Carrying a lower bound's operators from one geometry to the next: 4 electrons in 4 orbitals of Ti(CH₃)H with its Ti–H6 bond stretched to 3.75 Å

Ti(CH₃)H, bent to 120°, with its Ti–H6 bond stretched from 1.73 to 3.75 Å. Bond lengths in Å: Ti–C 2.12. We keep 4 electrons in 4 localized ROHF/def2-SVP orbitals of the triplet, and freeze the other 28. Filled in the mean field: 1 = σ(Ti–H6). Half filled: 2 = d(Ti), 3 = d′(Ti). Empty: 4 = σ*(C–Ti–H6).

Let a_p and b_p remove an up and a down electron from orbital p, and E_pq = a_p†a_q + b_p†b_q. Then H = Σ h_pq E_pq + ½ Σ (pq|rs) (E_pq E_rs − δ_qr E_ps) is defined by these rounded integrals, with h_pq = h_qp and (pq|rs) = (qp|rs) = (rs|pq). Any others are set to zero. That can drop small repulsion integrals, apart from their mean field, which we add to h. With that and the rounding, this H is only a model of the active space. Energies are in millihartree.
h11 = −947, h22 = −1392, h33 = −1393, h44 = −878, h12 = −1, h13 = −15, h24 = 6, h34 = 22
(11|11) = 372, (11|22) = 172, (11|33) = 176, (11|44) = 223, (22|22) = 663, (22|33) = 607, (22|44) = 301, (33|33) = 666, (33|44) = 303, (44|44) = 252
(13|13) = 2, (14|14) = 68, (23|23) = 29, (24|24) = 7, (34|34) = 8
(11|13) = 2, (11|14) = 97, (11|24) = −2, (11|34) = −4, (22|13) = 5, (22|14) = −50, (22|24) = −2, (22|34) = −13, (33|13) = 8, (33|14) = −50, (33|24) = −4, (33|34) = −20, (44|13) = 2, (44|14) = 4, (44|34) = −5
(12|24) = −2, (13|34) = −3, (23|34) = −2

E₀ is the lowest energy of this finite-basis H for 4 electrons with total spin 1. ⟨H⟩ is linear in the moments γ_pq = ⟨E_pq⟩ and Γ(pq|rs) = ⟨E_pq E_rs⟩ − δ_qr γ_ps, the spin-free one- and two-electron reduced density matrices (RDMs). As H is real, we can take the state to be real, with γ_pq = γ_qp and Γ(pq|rs) = Γ(rs|pq) = Γ(qp|sr). Minimizing ⟨H⟩ over all values of the moments that meet a chosen set of necessary conditions is a semidefinite program, and gives a lower bound (the variational 2-RDM method, or bootstrap).

Our operators are the excitations E_pq, the triplet excitations M_pq = √6 b_p†a_q, the singlet pairs S_pq = b_q a_p + b_p a_q, the triplet pairs T_pq = √6 a_q a_p, the hole pairs S† and T†, and c_p = √2 a_p and c†. The square roots only clear fractions. Averaging a state over all directions of its spin leaves γ and Γ unchanged, so we always do so, for trial states too. Then γ and Γ determine the averages of our operators' products. Normal ordering gives
⟨E_pq†E_rs⟩ = δ_pr γ_qs + Γ(qp|rs)
⟨M_pq†M_rs⟩ = 3δ_pr γ_qs − Γ(qp|rs) − 2Γ(qs|rp)
⟨S_pq†S_rs⟩ = Γ(pr|qs) + Γ(ps|qr)
For holes, add 2δ_pq w_rs + 2δ_rs w_pq − δ_ps w_rq − δ_rq w_ps to each Γ(pq|rs), where w = δ − γ.

The N-representability conditions that we impose are:
- Sum rules, two for the number of electrons and one for the total spin: Σ γ_pp = 4, Σ_r Γ(pq|rr) = 3γ_pq and Σ Γ(pq|qp) = −4.
- Box bounds: 0 ≤ γ_pp ≤ 2, 0 ≤ Γ(pp|qq) ≤ 4, and any other γ is within ±1 and Γ within ±2.
- ⟨A†A⟩ ≥ 0 for each single operator A above.
- The square O†O has ⟨O†O⟩ ≥ 0 for every real combination O of the operators in a chosen basis, so that their moment matrix ⟨A†B⟩ is positive semidefinite. It has a block for each type of operator, and the constant 1 counts as type E. Complete blocks give the P (S, T), Q (S†, T†) and G (E, M) conditions.

This H is small enough to diagonalize, so we do that first. To make a trial state, we take the main kets of the exact lowest state, and optimize and round their amplitudes. This trial state, which we don't normalize, gives an upper bound. In its kets, pq creates the singlet pair a_p†b_q† + a_q†b_p†, pp creates a_p†b_p†, and a lone p creates a_p†.
ψ = 100|11 2 3⟩ − 15|44 2 3⟩ − 8|14 2 3⟩ + 5|34 1 2⟩ + 2|23 1 4⟩
Its energy is U ≈ −3045.357, and its correlation energy, counted from its first ket, is 10.4. The orbitals hold 1.95, 1.00, 1.00 and 0.05 electrons. By the gap we mean U minus the lower bound, and by a gain or loss a rise or fall of the lower bound. We also solve with complete blocks beforehand, and use that bound and E₀ to judge our progress and decide when to stop.

We start with the operators that act only within orbitals {1, 4} or {2, 3}:
Complete blocks: c, c†
Block E: 1, E11, E14, E22, E23, E32, E33, E41, E44
Block M: M11, M14, M22, M23, M32, M33, M41, M44
Block S: all but S12, S13, S24 and S34
Block S†: all but S12†, S13†, S24† and S34†
Block T: T14, T23
Block T†: T14†, T23†
The bound is then −3210.3.

At each step we look for single operators or small groups that would rule out the current minimizer, and shortlist them, mainly by cheap estimates that use ψ. We try each candidate by solving again, and keep the one that raises the bound most per operator. Those that we show or work through are picked afterwards: the winner, and a sample that favours large gains and violations. Choices are made before rounding, and ties or very near ties are broken arbitrarily. Gains, losses and computed bounds follow from the rounded gaps, so a very small gain or loss shows as zero. Moments, matrix entries, weights and other diagnostics are each rounded from unrounded values, so they can disagree in the last digits, or show as zero when small. Numbers are computed in floating point unless they are called proved. Proved bounds are rounded outwards, and the windows between them come from the printed numbers, as do percentages. By the minimizer we mean the optimal moments, taken near their analytic centre if they aren't unique.

In tables, O combines the new operators, and perhaps some already in the basis, so that its square has a negative average at the minimizer.

Steps 1 to 4, showing only what we keep:
step | gap | add | O | ⟨O†O⟩ | in ψ | gain
1 | 164.9 | E34 | E32 − E34 | −4.4 | 0.02 | 111.0
2 | 53.9 | E13 | E13 − E44 | −3.9 | 0.13 | 36.0
3 | 17.94 | E24 | E24 + E44 | −3.9 | 0.12 | 16.71
4 | 1.228 | E31 | E32 − 0.2 E31 | −0.058 | 0.039 | 0.430

With 4 operators added, the gap is 0.798. We stop here, and accept this gap against the 0.384 that complete blocks would leave. We try removing each operator in turn, and drop 20 that add little. We keep these, with a gap of 0.830:
Block E: all but E12, E21, E22, E41, E42 and E43
Block M: M14, M22, M33, M41, M44
Block S: S11, S14, S22, S33, S44
Block S†: S11†, S14†, S22†, S44†

The dual solution is a certificate: it writes ⟨H⟩ as the bound plus nonnegative terms, such as weighted squares. A term's slack is its value in ψ, so the slacks add up to the gap and show where the bound, or ψ, falls short. In a tight certificate, an operator's square can therefore have a large weight only if the operator nearly annihilates ψ. A certificate's split into squares isn't unique, so squares that we quote in different places can come from different splits.

The sum-of-squares certificate for the conditions that we chose, rounded to rational numbers and verified in exact arithmetic, proves E₀ ≥ −3046.188. These are some of its main squares:
weight | operator | slack
181 | E11 + 0.96 E44 + 0.07 E33 − 2.06 + … | 0.05
73 | S11† + 0.94 S14† + 0.1 S44† + … | 0.001
35 | M14 − 0.34 M44 − 0.17 M41 + 0.05 M33 + … | 0.13
35 | S14 + 0.14 S44 + 0.12 S22 + 0.08 S11 + … | 0.003
The sum E11 + E44 counts the electrons in σ(Ti–H6) and σ*(C–Ti–H6) together, and that number fluctuates much less than its parts: its variance is 0 in ψ, against 0.093 for E11 alone.
To see why S11† and S44† go together, note that S11†|44 2 3⟩ = S44†|11 2 3⟩. These kets have amplitudes −15 and 100 in ψ, so they cancel in S11† + 0.15 S44†. Its square averages to 0 in ψ, against 0.087 for S11† alone.
Note that M14|44 2 3⟩ = −M41|11 2 3⟩. These kets have amplitudes −15 and 100 in ψ, so they cancel in M14 − 0.15 M41. Its square averages to 0.0051 in ψ, against 0.14 for M14 alone.

With the trial state, we have proved −3046.188 ≤ E₀ ≤ −3045.356, a window of 0.832, or 8.0% of ψ's correlation energy. Our earlier diagonalization gave E₀ ≈ −3045.376, so the lower bound is off by 0.812 and the upper by 0.020.

The next geometry: 4 electrons in 4 orbitals of Ti(CH₃)H with its Ti–H6 bond stretched to 2.65 Å. We number each geometry's orbitals to match the last as well as we can, by their names, integrals and mean-field density, and carry each operator over by those numbers. H now has these integrals:
h11 = −1167, h22 = −1452, h33 = −1441, h44 = −919, h12 = 5, h13 = −38, h14 = −15, h24 = 3, h34 = 63
(11|11) = 429, (11|22) = 224, (11|33) = 230, (11|44) = 265, (22|22) = 661, (22|33) = 597, (22|44) = 312, (33|33) = 642, (33|44) = 314, (44|44) = 268
(13|13) = 3, (14|14) = 61, (23|23) = 30, (24|24) = 7, (34|34) = 14
(11|13) = 8, (11|14) = 91, (11|24) = −2, (11|34) = −10, (22|12) = −3, (22|13) = 13, (22|14) = −40, (22|24) = 2, (22|34) = −44, (33|12) = −2, (33|13) = 17, (33|14) = −40, (33|34) = −55, (44|13) = 6, (44|14) = 14, (44|34) = −14
(12|24) = −2, (13|34) = −5, (14|34) = 2

As before, we first diagonalize H, solve with complete blocks, and make a trial state:
ψ = 200|11 2 3⟩ − 19|44 2 3⟩ + 9|13 2 4⟩ + 3|23 1 4⟩ + |33 2 4⟩
Its energy is U ≈ −3332.225, and its correlation energy, counted from its first ket, is 6.2. The orbitals hold 1.98, 1.00, 1.00 and 0.02 electrons.

With the same 25 operators, the bound is −3361.06 and the gap is 28.83. This is what removing some of them would lose, for the last H and for this one:
operator | loss before | loss now
E14 | 0.095 | 8.8
E23 | 9.95 | 0.00
E31 | 1.968 | 0.01
E44 | 209.0 | 212.1
M22 | 7.61 | 7.8
M33 | 1.048 | 1.7
S14† | 7.50 | 3.3
S44† | 7.60 | 2.6

Step 1. The gap is 28.83. We try 32 candidates, and show 10.
The off-diagonal moments that lower the minimizer's energy most, relative to ψ, are Γ(12|22) = 2 (0.00 in ψ; coefficient −6 in ⟨H⟩, counting every term with this moment), Γ(12|33) = 2 (0.00 in ψ; coefficient −4 in ⟨H⟩), Γ(14|34) = −2 (0.00 in ψ; coefficient 4 in ⟨H⟩) and Γ(22|34) = 0.08 (0.00 in ψ; coefficient −88 in ⟨H⟩).
add | O | ⟨O†O⟩ | in ψ | gain
E12 | E12 + E44 | −3.9 | 0.05 | 20.00
E12, E21, E22 | E22 − 0.9 E12 − 0.7 E11 − 0.7 E21 | −10 | 0.7 | 20.00
E21 | E21 − E33 + 0.6 E11 | −5.4 | 1.0 | 19.46
M12 | M12 + 0.8 M22 | −7.6 | 1.9 | 16.96
M34 | M34 − 0.6 M41 | −5.0 | 2.2 | 7.62
S12 | S22 − 0.9 S12 | −6.4 | 0.80 | 10.64
S12† | S12† − S22† | −8.0 | 0.01 | 11.97
S13† | S13† + 0.6 S44† | −3.4 | 1.4 | 7.57
S24† | S14† + 0.8 S24† | −2.6 | 0.63 | 7.87
T14, T24 | T14 + T24 | −3.9 | 0.04 | 7.84
We keep E12, which moves an electron from d(Ti) to σ(Ti–H6). Since E12 puts an electron into the nearly full σ(Ti–H6), it nearly annihilates ψ, and its square averages to only 0.012 there. The new certificate has E12 in the square of E11 + E44 + 0.52 E12 − 2.33 + …, with weight 5.7.

Step 2. The gap is 8.83. We try 33 candidates, and show 6.
(a) The minimizer has Γ(14|34) = −2 (0.00 in ψ; coefficient 4 in ⟨H⟩), γ33 = 1.00, γ44 = 0.03, Γ(14|41) = 0.00 and Γ(34|43) = −0.01. For O = E14 + 0.8 E43,
⟨O†O⟩ = [γ44 + Γ(14|41)] + 0.64[γ33 + Γ(34|43)] + 1.6Γ(14|34) = 0.03 + 0.63 − 3.20 = −2.54, against 0.65 in ψ.
Adding E43 would constrain Γ(14|34), whose box-bound term has slack 8.0. It gains 7.59.
(b) The minimizer has γ11 = 1.97, Γ(11|44) = 0.00 and Γ(33|44) = 0.03. For O = M34 − 0.6 M41,
⟨O†O⟩ = [3γ44 − 2Γ(33|44) − Γ(34|43)] + 0.36[3γ11 − 2Γ(11|44) − Γ(14|41)] + 3.6Γ(14|34) = 0.04 + 2.13 − 7.20 = −5.03, against 2.2 in ψ.
Adding M34 would constrain Γ(14|34), whose box-bound term has slack 8.0. It gains 7.61.
(c) The minimizer has Γ(11|33) = 1.97, Γ(13|31) = −0.98 and Γ(44|44) = 0.02. For O = S44 + 0.9 S13,
⟨O†O⟩ = 2Γ(44|44) + 0.81[Γ(11|33) + Γ(13|31)] + 3.6Γ(14|34) = 0.04 + 0.80 − 7.20 = −6.36, against 0.84 in ψ.
Adding S13 would constrain Γ(14|34), whose box-bound term has slack 8.0. It gains 7.88.
Gains from other candidates: M43 → 8.02; S13† → 7.57; S33† → 0.06.
We keep M43, which moves an electron from d′(Ti) to σ*(C–Ti–H6) and flips its spin.

With 2 operators added, the gap is 0.813. We stop here, and accept this gap against the 0.318 that complete blocks would leave. We try removing each operator in turn, and drop E31 and E32, which add little. The gap is then 0.829.

The sum-of-squares certificate for the conditions that we chose, rounded to rational numbers and verified in exact arithmetic, proves E₀ ≥ −3333.055. These are some of its main squares:
weight | operator | slack
200 | E11 + 0.92 E44 + 0.18 E33 − 2.18 + … | 0.09
68 | S14 + 0.16 S44 + 0.04 S11 − 0.03 S33 + … | 0.004
66 | M14 − 0.1 M41 − 0.08 M44 + 0.04 M33 + … | 0.11
61 | S14† + 0.94 S11† + 0.07 S44† + … | 0.01
The sum E11 + E44 counts the electrons in σ(Ti–H6) and σ*(C–Ti–H6) together, and that number fluctuates much less than its parts: its variance is 0.00002 in ψ, against 0.038 for E11 alone.

With the trial state, we have proved −3333.055 ≤ E₀ ≤ −3332.225, a window of 0.830, or 13% of ψ's correlation energy. Our earlier diagonalization gave E₀ ≈ −3332.257, so the lower bound is off by 0.798 and the upper by 0.032.

The next geometry: 4 electrons in 4 orbitals of Ti(CH₃)H. The orbitals are now 1 = σ(Ti–H6), 2 = d(Ti), 3 = sd(Ti), 4 = σ*(Ti–H6). H now has these integrals:
h11 = −1511, h22 = −1513, h33 = −1463, h44 = −985, h12 = 52, h13 = 75, h14 = 44, h23 = 47, h24 = 88, h34 = 154
(11|11) = 521, (11|22) = 306, (11|33) = 302, (11|44) = 318, (22|22) = 624, (22|33) = 535, (22|44) = 357, (33|33) = 553, (33|44) = 351, (44|44) = 308
(12|12) = 5, (13|13) = 8, (14|14) = 62, (23|23) = 26, (24|24) = 20, (34|34) = 41
(11|12) = −15, (11|13) = −25, (11|14) = −103, (11|23) = −6, (11|24) = −16, (11|34) = −29, (22|12) = −18, (22|13) = −25, (22|14) = 35, (22|23) = −31, (22|24) = −63, (22|34) = −93, (33|12) = −19, (33|13) = −26, (33|14) = 33, (33|23) = −34, (33|24) = −52, (33|34) = −95, (44|12) = −11, (44|13) = −17, (44|14) = −18, (44|23) = −8, (44|24) = −25, (44|34) = −41
(12|13) = 2, (12|24) = 7, (12|34) = 6, (13|14) = 3, (13|24) = 5, (13|34) = 12, (14|24) = −6, (14|34) = −10, (23|34) = 4, (24|34) = 19

As before, we first diagonalize H, solve with complete blocks, and make a trial state:
ψ = 200|11 2 3⟩ − 13|44 2 3⟩ − 6|13 2 4⟩ + 4|24 1 3⟩ + 3|22 1 4⟩ + 2|14 2 3⟩ − 2|33 1 4⟩ + 2|33 2 4⟩ + 2|44 1 2⟩ − |44 1 3⟩
Its energy is U ≈ −3770.497, and its correlation energy, counted from its first ket, is 5.5. The orbitals hold 1.99, 1.00, 1.00 and 0.01 electrons.

With the same 25 operators, the bound is −3953.3 and the gap is 182.8. This is what removing some of them would lose, for the last H and for this one:
operator | loss before | loss now
E23 | 0.040 | 220
E24 | 21.86 | 416
E33 | 51.6 | 85.1
E34 | 202.3 | 490
M14 | 32.4 | 104.1
M41 | 1.986 | 4.4
M43 | 8.01 | 39.8
S44 | 29.00 | 88.8

Steps 1 to 3, showing only what we keep:
step | gap | add | O | ⟨O†O⟩ | in ψ | gain
1 | 182.8 | E42 | E42 + 0.8 E13 + 0.8 E34 | −5.4 | 1.0 | 114.0
2 | 68.8 | E43 | E23 + 0.8 E43 | −2.5 | 0.64 | 41.9
3 | 26.90 | E31 | E12 + 0.8 E31 | −2.6 | 0.65 | 20.52

Step 4. The gap is 6.38. We try 26 candidates.
Terms with most slack, taking at most one from each block: the square of E11 + 0.98 E34 + 0.71 E44 − 2.08 + … with weight 46 has 2.7; the square of M14 − 0.2 M44 − 0.1 M41 + 0.05 M43 + … with weight 51 has 0.8.
As a check, we then solve for each operator not yet in block E, with these gains: E21 → 0.16; E22 → 0.00; E32 → 0.33; E41 → 1.46.
And for each not yet in block M: M11 → 0.00; M12 → 0.05; M13 → 0.15; M21 → 0.00; M23 → 0.00; M24 → 0.70; M31 → 0.12; M32 → 0.00; M34 → 0.36; M42 → 0.70.
And for each not yet in block S: S12 → 0.47; S13 → 0.03; S23 → 1.35; S24 → 0.17; S34 → 0.29.
And for each not yet in block S†: S12† → 0.27; S13† → 0.30; S23† → 0.26; S24† → 0.00; S33† → 0.04; S34† → 0.23.
The best of these is also the best of our candidates. We keep E41, which moves an electron from σ(Ti–H6) to σ*(Ti–H6).

If a square averages to −v at the minimizer, forcing it up to zero should raise the bound by about kv²/2, where k is its stiffness. A new operator often gains more than that, since it allows other squares too. One extra solve gives the stiffness of every square: 1/k = gᵀ(∇²Φ)⁻¹g, where g is the gradient of that average with respect to the independent moments, and Φ = −μ Σ log det is the interior-point solver's barrier, summed over the blocks and scalar inequalities, at the central path's point with μ = gap/200. These estimates can be a poor guide, so we leave them out at steps where box bounds account for much of the gap, and out of a step's table, or its set of worked examples, if that has an estimate far above the gap.

Step 5. The gap is 4.92. We try 23 candidates, and show 10.
add | lowest eigenvector of the enlarged matrix | eigenvalue −v | eigenvector's square in ψ | k | kv²/2 | gain
E32 | 0.7 E32 + 0.6 E34 − 0.3 E33 + 0.1 E11 + … | −0.045 | 0.0091 | 8.2 | 0.01 | 0.24
M12 | 0.8 M44 − 0.4 M12 + 0.3 M14 − 0.04 M41 + … | −0.013 | 0.011 | 550 | 0.05 | 0.07
M24 | 0.7 M24 − 0.6 M14 + 0.3 M44 − 0.1 M43 + … | −0.067 | 0.047 | 140 | 0.31 | 0.34
S12 | 0.8 S22 − 0.6 S44 − 0.2 S33 + 0.1 S12 + … | −0.011 | 0.012 | 750 | 0.05 | 0.09
S23 | 0.7 S23 + 0.7 S44 − 0.1 S33 + 0.07 S11 + … | −0.20 | 0.003 | 72 | 1.4 | 1.46
S24 | 0.8 S14 + 0.6 S24 − 0.3 S44 − 0.1 S33 + … | −0.014 | 0.0023 | 860 | 0.08 | 0.19
S34 | 0.7 S14 + 0.7 S34 − 0.3 S44 + 0.2 S22 + … | −0.018 | 0.0040 | 290 | 0.05 | 0.20
S12† | 0.7 S11† − 0.7 S12† − 0.2 S14† + 0.08 S44† + … | −0.029 | 0.0082 | 380 | 0.16 | 0.15
S23† | 0.7 S23† + 0.5 S11† + 0.4 S22† − 0.1 S14† + … | −0.083 | 0.011 | 27 | 0.09 | 0.30
S24† | 0.9 S11† + 0.3 S22† − 0.3 S14† + 0.08 S24† + … | −0.0049 | 0.0088 | 730 | 0.01 | 0.03
We keep S23, which takes a singlet pair from d(Ti) and sd(Ti).

Step 6. The gap is 3.46. We try 27 candidates, and show 10.
Slack in each block or other part of the certificate, leaving out any that rounds to zero: single operators 0.01, E 2.72, M 0.50, S 0.10, S† 0.13.
Terms with most slack: the square of E12 + 0.63 E44 + 0.55 E11 − 1.08 + … with weight 36 has 1.1; the square of M14 − 0.61 M44 − 0.08 M41 + 0.05 M43 + … with weight 38 has 0.5.
(a) The minimizer has Γ(12|34) = −0.12 (−0.02 in ψ; coefficient 12 in ⟨H⟩) and Γ(14|14) = −0.18 (−0.13 in ψ; coefficient 62 in ⟨H⟩). For A = M14, B = M23, C = M41 and D = M33,
⟨A†A⟩ = 3γ44 − 2Γ(11|44) − Γ(14|41) = 0.062
⟨A†B⟩ = −2Γ(12|34) − Γ(14|32) = 0.252, ⟨B†B⟩ = 3γ33 − 2Γ(22|33) − Γ(23|32) = 2.00
⟨A†C⟩ = −3Γ(14|14) = 0.533, ⟨B†C⟩ = −2Γ(13|24) − Γ(14|23) = 0.07, ⟨C†C⟩ = 3γ11 − 2Γ(11|44) − Γ(14|41) = 5.92
⟨A†D⟩ = −2Γ(13|34) − Γ(14|33) = 0.16, ⟨B†D⟩ = −3Γ(23|33) = −0.01, ⟨C†D⟩ = −2Γ(13|34) − Γ(14|33) = 0.16, ⟨D†D⟩ = 3γ33 − 3Γ(33|33) = 2.99
So O = A − 0.1B − 0.1C − 0.05D has ⟨O†O⟩ = −0.021, against 0.025 in ψ.
Adding M23 would give the enlarged matrix the lowest eigenvalue −0.030, whose eigenvector's square has stiffness 650, which suggests a gain of 0.29. It gains 0.62.
(b) The minimizer has γ13 = −0.023 (0.000 in ψ; coefficient 150 in ⟨H⟩) and Γ(11|11) = 1.968 (1.985 in ψ). For A = S11†, B = S13† and C = S44†,
⟨A†A⟩ = 4 − 4γ11 + 2Γ(11|11) = 0.032
⟨A†B⟩ = −2γ13 + 2Γ(11|13) = 0.019, ⟨B†B⟩ = 2 − γ11 − γ33 + Γ(11|33) + Γ(13|31) = 0.018
⟨A†C⟩ = 2Γ(14|14) = −0.36, ⟨B†C⟩ = 2Γ(14|34) = 0.08, ⟨C†C⟩ = 4 − 4γ44 + 2Γ(44|44) = 3.95
So O = A − 0.7B + 0.1C has ⟨O†O⟩ = −0.029, against 0.0069 in ψ.
Adding S13† would give eigenvalue −0.028 and stiffness 780, so we expect 0.31. It gains 0.39.
Gains from other candidates: E21 → 0.53; E32 → 0.40; M24 → 0.17; M24 and M34 → 0.40; M42 → 0.08; S24 → 0.17; S34 → 0.56; S33† → 0.06.
We keep M23, which moves an electron from sd(Ti) to d(Ti) and flips its spin. The new certificate has M23 in the square of M14 − 0.33 M44 − 0.08 M41 − 0.04 M23 + …, with weight 58, and its cross terms with M23 supply 9.3 of the coefficient 12 of Γ(12|34) in ⟨H⟩.

Step 7. The gap is 2.841. We try 26 candidates, and show 10.
(a) The minimizer has Γ(23|34) = −0.10 (0.00 in ψ; coefficient 8 in ⟨H⟩), Γ(22|33) = 1.00, Γ(23|32) = −0.99, Γ(24|33) = 0.01, Γ(33|44) = 0.02 and Γ(34|43) = −0.01. For O = S23 + S34,
⟨O†O⟩ = [Γ(22|33) + Γ(23|32)] + [Γ(33|44) + Γ(34|43)] + 2[Γ(23|34) + Γ(24|33)] = 0.010 + 0.010 − 0.180 = −0.160, against 0.006 in ψ.
Adding S34 would give eigenvalue −0.090 and stiffness 94, so we expect 0.38. It gains 0.664.
(b) The minimizer has Γ(44|44) = 0.021 (0.009 in ψ) and Γ(34|44) = 0.009 (0.000 in ψ; coefficient −82 in ⟨H⟩). For A = M44, B = M34 and C = M14,
⟨A†A⟩ = 3γ44 − 3Γ(44|44) = 0.003
⟨A†B⟩ = −3Γ(34|44) = −0.027, ⟨B†B⟩ = 3γ44 − 2Γ(33|44) − Γ(34|43) = 0.044
⟨A†C⟩ = −3Γ(14|44) = 0.008, ⟨B†C⟩ = −2Γ(13|44) − Γ(14|43) = 0.034, ⟨C†C⟩ = 3γ44 − 2Γ(11|44) − Γ(14|41) = 0.06
So O = A + 0.6B − 0.4C has ⟨O†O⟩ = −0.027, against 0.017 in ψ.
Adding M34 would give eigenvalue −0.030 and stiffness 430, so we expect 0.19. It gains 0.318.
(c) The minimizer has γ22 = 1.00, γ24 = 0.01 and γ44 = 0.02. For O = E32 + E34,
⟨O†O⟩ = [γ22 + Γ(23|32)] + [γ44 + Γ(34|43)] + 2[γ24 + Γ(23|34)] = 0.010 + 0.010 − 0.180 = −0.160, against 0.007 in ψ.
Adding E32 would give eigenvalue −0.093 and stiffness 7.2, so we expect 0.031. It gains 0.454.
Gains from other candidates: M12, M13 and M42 → 0.325; M32 → 0.124; S12 → 0.028; S24 → 0.147; S13† → 0.341; S23† → 0.001; S33† → 0.052.
We keep S34, which takes a singlet pair from sd(Ti) and σ*(Ti–H6). Since S34 takes an electron from the nearly empty σ*(Ti–H6), it nearly annihilates ψ, and its square averages to only 0.0060 there. The new certificate has S34 in the square of S33 − 0.93 S14 − 0.77 S34 − 0.41 S23 + …, with weight 12, and its cross terms with S34 supply 7.3 of the coefficient 8 of Γ(23|34) in ⟨H⟩.

Steps 8 to 10, showing only what we keep:
step | gap | add | O | ⟨O†O⟩ | in ψ | gain
8 | 2.177 | M42 | M14 − 0.08 M41 + 0.05 M42 − 0.04 M33 − 0.03 M22 − 0.03 M23 | −0.0060 | 0.010 | 0.270
9 | 1.907 | M32 | M14 − 0.1 M32 − 0.08 M41 − 0.05 M33 | −0.012 | 0.021 | 0.211
10 | 1.696 | S34† | S11† + 0.1 S34† + 0.08 S44† | −0.0049 | 0.0073 | 0.210

With 10 operators added, the gap is 1.486. We stop here, and accept this gap against the 0.718 that complete blocks would leave. We try removing each operator in turn, but drop none.

The sum-of-squares certificate for the conditions that we chose, rounded to rational numbers and verified in exact arithmetic, proves E₀ ≥ −3771.983. These are some of its main squares:
weight | operator | slack
144 | E11 + 0.85 E44 + 0.45 E34 − 2.1 + … | 0.28
100 | M14 − 0.07 M41 − 0.04 M33 − 0.03 M22 + … | 0.31
68 | S14† − 0.67 S11† − 0.04 S34† − 0.03 S44† + … | 0.04
15 | S11† + 0.08 S44† + 0.03 S22† + 0.03 S34† | 0.01
The sum E11 + E44 counts the electrons in σ(Ti–H6) and σ*(Ti–H6) together, and that number fluctuates much less than its parts: its variance is 0.00022 in ψ, against 0.020 for E11 alone.

With the trial state, we have proved −3771.983 ≤ E₀ ≤ −3770.496, a window of 1.487, or 27% of ψ's correlation energy. Our earlier diagonalization gave E₀ ≈ −3770.585, so the lower bound is off by 1.398 and the upper by 0.089.

Here is a summary, with the gap that each H has if we give it the final basis, or complete blocks:
Ti–H6 in Å | gap at first | added | dropped | kept | gap then | with the final basis | with complete blocks
3.75 | 164.9 | 4 | 20 | 25 | 0.830 | 1.043 | 0.384
2.65 | 28.83 | 2 | 2 | 25 | 0.829 | 0.427 | 0.318
1.73 | 182.8 | 10 | 0 | 35 | 1.486 | 1.486 | 0.718